Rydberg blockade on a trivalent cage of 4 quadrilaterals, 4 pentagons and 2 hexagons, at detuning Δ = −1

Among 16 atoms, the blockaded pairs are the path 1–2–…–16, 1–6, 1–8, 2–16, 3–14, 4–13, 5–11, 7–10, 9–16, 12–15. No such pair may be doubly excited. In units of half the Rabi frequency, H = −Σ σˣᵢ − Δk on the allowed configurations, where k counts excited atoms and Δ = −1. Bound the lowest energy E₀.

Bounds, including those on Hψ/ψ, ⟨k⟩ and the cliques' levels, are rounded outwards (lower ones down, upper ones up). Widths come from the printed bounds.

Keeping the blockade only inside the cliques {1,2}, {3,4}, {5,6}, {7,8}, {9,10}, {11,12}, {13,14}, {15,16} enlarges the space, which can only lower the energy. Each clique is then a superatom whose drive grows as √size, with lowest level −(−1 + √(1 + 4×2))/2 = −1, so E₀ ≥ −8×1 = −8.

Off-diagonal elements are ≤ 0, so E₀ ≥ min Hψ/ψ for any ψ > 0 (Barta). The N(k) configurations with k excitations leave at most F(k) atoms free to be excited. Take ψ = 0.48ᵏ. Then Hψ/ψ (last column) is lowest for an excited set that leaves the most free:
k | N | such a set | its free atoms | F | −k/0.48 + k − 0.48F ≥
0 | 1 | {} | {1…16} | 16 | −7.68
1 | 16 | {1} | {3,4,5,7,9…16} | 12 | −6.85
2 | 96 | {1,7} | {3,4,5,9,11…16} | 10 | −6.97
3 | 272 | {1,7,9} | {3,4,5,11…15} | 8 | −7.09
4 | 380 | {1,3,5,7} | {9,12,13,15,16} | 5 | −6.74
5 | 252 | {1,3,5,7,9} | {12,13,15} | 3 | −6.86
6 | 70 | {1,3,7,9,13,15} | {5,11} | 2 | −7.46
7 | 4 | {1,3,5,7,9,13,15} | {} | 0 | −7.59
So this ψ gives E₀ ≥ −7.68. From above, ψ = 0.4ᵏ weights the rows by N×0.16ᵏ, mostly k = 0 (13.5%), k = 1 (34.6%), k = 2 (33.2%), k = 3 (15.0%) and k = 4 (3.4%). The unrounded weights give ⟨k⟩ ≥ 1.613, so E₀ ≤ −(−1 + 2/0.4)⟨k⟩ ≤ −6.45.

Now let ψ be any function of k. Barta gives E₀ ≥ −7 if every ratio r(k) = ψ(k+1)/ψ(k) has F(k)r(k) ≤ 7 + k − k/r(k−1). Rounding each down:
  r(0) = 7/16 → 0.437
  r(1) = (7 + 1 − 1/0.437)/12 → 0.475
  r(2) = (7 + 2 − 2/0.475)/10 → 0.478
  r(3) = (7 + 3 − 3/0.478)/8 → 0.465
  r(4) = (7 + 4 − 4/0.465)/5 → 0.479
  r(5) = (7 + 5 − 5/0.479)/3 → 0.52
  r(6) = (7 + 6 − 6/0.52)/2 → 0.73
and finally 7 + 7 − 7/0.73 ≈ 4.4 ≥ 0. This is a tridiagonal eigenproblem with squared off-diagonals (k+1)F(k) = 16, 24, 30, 32, 25, 18, 14. Rayleigh's upper bound replaces F(k) by its mean (k+1)N(k+1)/N(k), giving 16, 2²×96/16 ≈ 24.0, 3²×272/96 ≈ 25.5, 4²×380/272 ≈ 22.4, 5²×252/380 ≈ 16.6, 6²×70/252 ≈ 10.0, 7²×4/70 ≈ 2.80.

Or each excited atom brings its own factor:
atoms | neighbours | factor | true occupation ≈
1, 3, 4, 6, 9, 10, 12, 15 | 1: {2,6,8} | 0.51 | 0.11
2, 5, 11, 16 | 2: {1,3,16} | 0.36 | 0.11
7, 8, 13, 14 | 7: {6,8,10} | 0.51 | 0.11
Of the 1091 configurations, none is worse than the first of these three:
  {2,5} excited, {7,8,9,10,12,13,14,15} free: 2 − 2/0.36 − 8×0.51 ≥ −7.636
  {2} excited, {4…15} free: 1 − 1/0.36 − 10×0.51 − 2×0.36 ≥ −7.598
  {2,4,11} excited, {6,7,8,9,14,15} free: 3 − 2/0.36 − 1/0.51 − 6×0.51 ≥ −7.577
So E₀ ≥ −7.636, against −7.68 with one factor.

Barta's and Rayleigh's bounds, each optimized separately, with parameters counted after symmetry and widths relative to the 6.4807 that driving provably gains:
  ψ(k), from the two tridiagonal eigenvalues (7 parameters): [−6.9910, −6.4684], 8.1%
  a factor per excited atom (3 parameters): [−7.5542, −6.4639], 17%
  × a function of k (9 parameters): [−6.9682, −6.4685], 7.7%
  × a factor per free atom (12 parameters): [−6.5534, −6.4802], 1.1%
  × second-neighbour pair factors (18 parameters): [−6.5179, −6.4804], 0.58%
  eigenvector (all 1091 configurations): [−6.4808, −6.4807]

Elsewhere ψ(k) gives [−3.37, −3.32] at Δ = −4, [−9.64, −8.59] at Δ = 0, [−18.55, −16.29] at Δ = 2 and [−140.70, −140.14] at Δ = 20. For large Δ the ends approach −7Δ − 14/Δ and −7Δ − 2.80/Δ.